The saturation field of the extended Hubbard model on the Lieb lattice

Spin-½ electrons move on an infinite two-dimensional lattice with sites A, B and C in each cell. Each cell's bonds, with the far end's cell offset in brackets, are A–B, A–C, B–A(1,0), C–A(0,1). Coordination numbers are 4 for A, and 2 for B and C.

  H = Σ_bonds [−t T_ij + V n_i n_j] + Σ_sites U d_i,

with T_ij = Σ_σ (c†_iσ c_jσ + h.c.), n_i = n_i↑ + n_i↓ and d_i = n_i↑ n_i↓. Here t = 1, V = 2 and U = 4. There is n = 1 electron per site. A field adds −ω times the total Sᶻ. What is the least ω = ω_c at which the state with all spins up is a ground state?

Bounds are rounded outwards (lower ones down, upper ones up), and Lanczos's values of Δ up. Percentages come from the printed bounds.

A lower bound on ω_c. The polarized state cannot hop, and is an eigenstate of H with energy 8/3 per site. If one flipped spin changes H by Δ, a dilute gas of them wins for ω < −Δ. Apply 2 S⁻_A − S⁻_B − S⁻_C, summed over the cells R with phase exp(ik·R) at k = (0, 0). Lanczos's recursion from this state has the diagonal elements 0, 2, 8/3, 220/39, 24728/7345 and squared couplings 12, 24, 26/9, 3390/169. Two vectors give Δ = 1 − √(1 + 12) ≤ −2.6055, and further ones −4.2700, −4.3390 and −4.3639.
A larger basis has every configuration, up to translation, that H reaches in a few steps from a flip within one site. With 131 of them, the lowest Δ is about −4.375 at k = (0, 0), −4.275 at (0, π/2), −4.156 at (0, π), −4.276 at (π/3, π/3), −4.014 at (2π/3, 2π/3), −4.013 at (π, π/2) and −3.795 at (π, π). At k = (0, 0) the proved bounds are:
steps | configurations | ω_c is at least
1 | 11 | 3.8508
2 | 27 | 4.2973
3 | 51 | 4.3554
4 | 91 | 4.3726
6 | 191 | 4.3760
9 | 399 | 4.3761
Going on to 707 configurations adds nothing at this precision.
The flip can also fall apart. A hole at k = (0, 0) changes H by at most −9.4641, and a distant down electron at k = (0, 0) by at most 6.5359, so ω_c ≥ 2.9282, which is no better.

An upper bound. Spread the terms of one cell of H − ωSᶻ − μ Σ n_i over equivalent places in a cluster operator h. The whole is then a positive sum of symmetric copies of h, so if all spins up is lowest in each, it is an exact ground state. The table has the least ω for which this was proved, with each type of term's total shared equally and with the shares optimized. The equivalent sites are B ~ C. Sites are named by position, so B10 is site B of cell (1,0).
row | sites | bonds | equal weights | optimized | excess over 4.3761 | seconds
(a) | A00 B00 | 1 | 7.064 | 7.064 | 61% | <0.1
(b) | A00 B00 C00 | 2 | 6.710 | 6.710 | 53% | <0.1
(c) | A00 B00 A10 | 2 | 6.339 | 6.339 | 45% | <0.1
(d) | B01 C10 A11 B11 | 3 | 6.056 | 6.056 | 38% | 0.1
(e) | A00 B00 C00 A01 | 3 | 8.227 | 6.014 | 37% | 0.2
(f) | B01 C10 A11 B11 C11 | 4 | 5.703 | 5.703 | 30% | 0.2
(g) | A01 B01 C10 A11 B11 C11 | 5 | 10.559 | 5.536 | 27% | 0.9
(h) | B00 B01 A10 B10 C10 A11 B11 | 6 | 5.955 | 5.673 | 30% | 3
(i) | A01 B01 A10 C10 A11 B11 C11 | 6 | 13.297 | 5.464 | 25% | 4

Row (a), with sites numbered from 1 as listed, has bonds 12. At ω = 7.07 and μ = 5.932, take
  h = −4 T_12 + 4 d_1 + 8 d_2 + 8 n_1 n_2 − 5.932 n_1 − 11.864 n_2 − 7.07 Sᶻ_1 − 14.14 Sᶻ_2.
All spins up has −20.401. With Sᶻ lower by ½, 1, 3/2, … the lowest levels exceed that by about 0.003, 0.009, 12.63, 21.21. So ω_c ≤ 7.07. The table's 7.064 has a separate certificate, not shown, with less rounded coefficients.

Row (b) has bonds 12 13. At ω = 6.71 and μ = 8.204, take
  h = −4(T_12 + T_13)/2 + 4 d_1 + 8(d_2 + d_3)/2 + 8(n_1 n_2 + n_1 n_3)/2 − 8.204 n_1 − 16.408(n_2 + n_3)/2 − 6.71 Sᶻ_1 − 13.42(Sᶻ_2 + Sᶻ_3)/2.
All spins up has −26.677. The levels exceed that by about 1.69, 0.0009, 0.04, 6.71, 15.11, 20.13. So ω_c ≤ 6.71.

Row (f) has bonds 13 23 34 35. At ω = 5.71 and μ = 7.609, take
  h = −4(T_13 + T_23 + T_34 + T_35)/4 + 4 d_3 + 8(d_1 + d_2 + d_4 + d_5)/4 + 8(n_1 n_3 + n_2 n_3 + n_3 n_4 + n_3 n_5)/4 − 7.609 n_3 − 15.218(n_1 + n_2 + n_4 + n_5)/4 − 5.71 Sᶻ_3 − 11.42(Sᶻ_1 + Sᶻ_2 + Sᶻ_4 + Sᶻ_5)/4.
All spins up has −23.392. The levels exceed that by about 0.81, 0.006, 0.18, 0.16, 0.01, 2.99, 5.81, 8.32, 13.00, 17.13. So ω_c ≤ 5.71. The table's 5.703 has a separate certificate.

Row (g) has bonds 12 24 34 45 46. At ω = 5.54 and μ = 7.147, take
  h = −0.662 T_12 − 0.995 T_24 − 2.343(T_34 + T_45 + T_46)/3 − 0.445 d_1 + 4.445 d_4 + 2.886 d_2 + 5.114(d_3 + d_5 + d_6)/3 + 0.586 n_1 n_2 + 2.719 n_2 n_4 + 4.695(n_3 n_4 + n_4 n_5 + n_4 n_6)/3 − 0.23 n_1 − 6.917 n_4 − 5.305 n_2 − 8.989(n_3 + n_5 + n_6)/3 − 0.979 Sᶻ_1 − 4.561 Sᶻ_4 − 4.526 Sᶻ_2 − 6.554(Sᶻ_3 + Sᶻ_5 + Sᶻ_6)/3.
All spins up has −21.751. The levels exceed that by about 0.002, 0.002, 0.003, 0.005, 0.04, 0.006, 1.74, 3.96, 6.08, 8.56, 13.06, 16.62. So ω_c ≤ 5.54. The table's 5.536 has a separate certificate.

Row (i) is best, and equal weights reach only 5.703. Result: 4.3761 ≤ ω_c ≤ 5.464. So no larger complex can lie more than 1.0879 per flip below the best of the trial states. The upper bound comes from row (i), by a separate certificate that is not shown.